The monomer–dimer gas on the hexagonal close-packed lattice with two types of bond

The infinite hexagonal close-packed lattice has sites A and B in each cell (r₁,r₂,r₃). With a bare letter meaning cell 0, the bonds of type 1 are the translates of A–A(1,0,0), A–A(0,1,0), A–A(1,−1,0), A–B, A–B(1,0,0), A–B(0,1,0), A–B(0,0,−1), A–B(1,0,−1) and A–B(0,1,−1); those of type 2 are the translates of B–B(1,0,0), B–B(0,1,0) and B–B(1,−1,0). Dimers cover bonds, no two sharing a site, with activity 3z on type 1 and z on type 2, where z = 1. Bound the pressure p = lim (ln Z)/N per site.

Bounds are rounded outwards (lower ones down, upper ones up), and the gaps between them come from the printed numbers.

By Heilmann–Lieb the matching polynomial's roots are real, with squares x ≤ 4×33 = 132, as a path continues along bonds of total weight at most 33. So p is the mean of g(x) = ½ ln(1 + x), whose derivatives alternate in sign. By Godsil, ⟨xᵏ⟩ counts closed walks of length 2k on the tree of self-avoiding paths, each outward step weighted by its activity over z.

From A, the paths of 1, 2, … steps weigh 36, 972, 26028, 691092, and the closed walks of 2, 4, … steps 36, 36² + 6×3×33 + 6×3×21 = 2268, 36³ + 2×36×972 + 6×3×33² + 6×3×21² + 26028 = 170208, then 13949820 and 1205829720.
From B, the paths of 1, 2, … steps weigh 24, 732, 20064, 533652, and the closed walks of 2, 4, … steps 24, 24² + 6×3×33 + 6×23 = 1308, 24³ + 2×24×732 + 6×3×33² + 6×23² + 20064 = 91800, then 7257084 and 613963680.
With 16 rings of 3 bonds per cell, of total weight 272, the mean first departs from that on the tree of all non-reversing paths at k = 3: 131820 − 6×272/2 = 131004.

For k = 0, 1, …, the moments mₖ = ⟨xᵏ⟩ begin 1, 30, 1788, 131004, 10603452, 909896700, 81135618240, 7434002163240. The means of (132 − x)xᵏ begin 102, 2172, 105012, 6689076, 489758964, 38970746160.

A Gauss, Radau or Lobatto rule replaces the spectrum by a few weighted nodes with the same moments up to order K, fixing none, one or both ends of x's range as nodes. The others are the roots of a polynomial that is orthogonal under the weight which vanishes at those ends. The rule integrates a Hermite interpolant of g, whose remainder has one sign, so rules with a node at 0 give lower bounds and the others upper bounds.
K = 1: Lobatto gives (17/22) g(0) + (5/22) g(132), so p ≥ 0.555.
   Gauss gives g(30), so p ≤ 1.717.
K = 2: Radau gives (74/149) g(0) + (75/149) g(298/5), so p ≥ 1.032.
   Radau gives (867/941) g(362/17) + (74/941) g(132) ≈ 1.4301 + 0.1923, so p ≤ 1.623.
K = 3: Lobatto gives 0.4324 g(0) + 0.5370 g(8751/181) + 0.03057 g(132) ≈ 0 + 1.0469 + 0.0747, so p ≥ 1.121.
   Gauss, from the roots of 74x² − 6447x + 61098, gives 0.7071 g(10.82) + 0.2929 g(76.30) ≈ 0.873 + 0.637, so p ≤ 1.510.
K = 4: Radau, from the roots of 10183x² − 1164839x + 24957280, gives 0.3293 g(0) + 0.48125 g(28.552) + 0.18942 g(85.838) ≈ 0 + 0.8148 + 0.4228, so p ≥ 1.237.
   Radau, from the roots of 83245x² − 6308329x + 48627124, gives 0.64892 g(8.7094) + 0.3387 g(67.07) + 0.01233 g(132) ≈ 0.738 + 0.715 + 0.030, so p ≤ 1.483.

Gaps are relative to the last row's midpoint, p ≈ 1.36.
K | p ≥ | p ≤ | gap/p
5 | 1.265 | 1.440 | 13%
6 | 1.307 | 1.429 | 9.0%
7 | 1.319 | 1.409 | 6.6%
These rules and 7 exact moments took 2 s. The Mayer series begins 15 − 447 + 21834 − 2650863/2 ≈ −1.304×10⁶, with growing terms. Over a range of z, K = 7 gives:
z | p ≥ | p ≤
1/4 | 0.829 | 0.847
1/2 | 1.067 | 1.113
1 | 1.319 | 1.409
2 | 1.577 | 1.726
4 | 1.840 | 2.056
10 | 2.191 | 2.504

The covered share of the sites is ρ = ⟨zx/(1 + zx)⟩. Its derivatives in x alternate too, and the rules without the top node are Padé approximants. These are the first few.
ρ ≤ 30z/(1 + 30z) ≤ 0.9678
ρ ≥ 150z/(5 + 298z) ≥ 0.4950
ρ ≤ (2220z + 61098z²)/(74 + 6447z + 61098z²) ≤ 0.9364
ρ ≥ (305490z + 16737966z²)/(10183 + 1164839z + 24957280z²) ≥ 0.6521
K = 7 gives 0.73 ≤ ρ ≤ 0.89. The Bethe approximation, which ignores rings, gives p ≈ 1.3731, and that is not excluded by the bounds.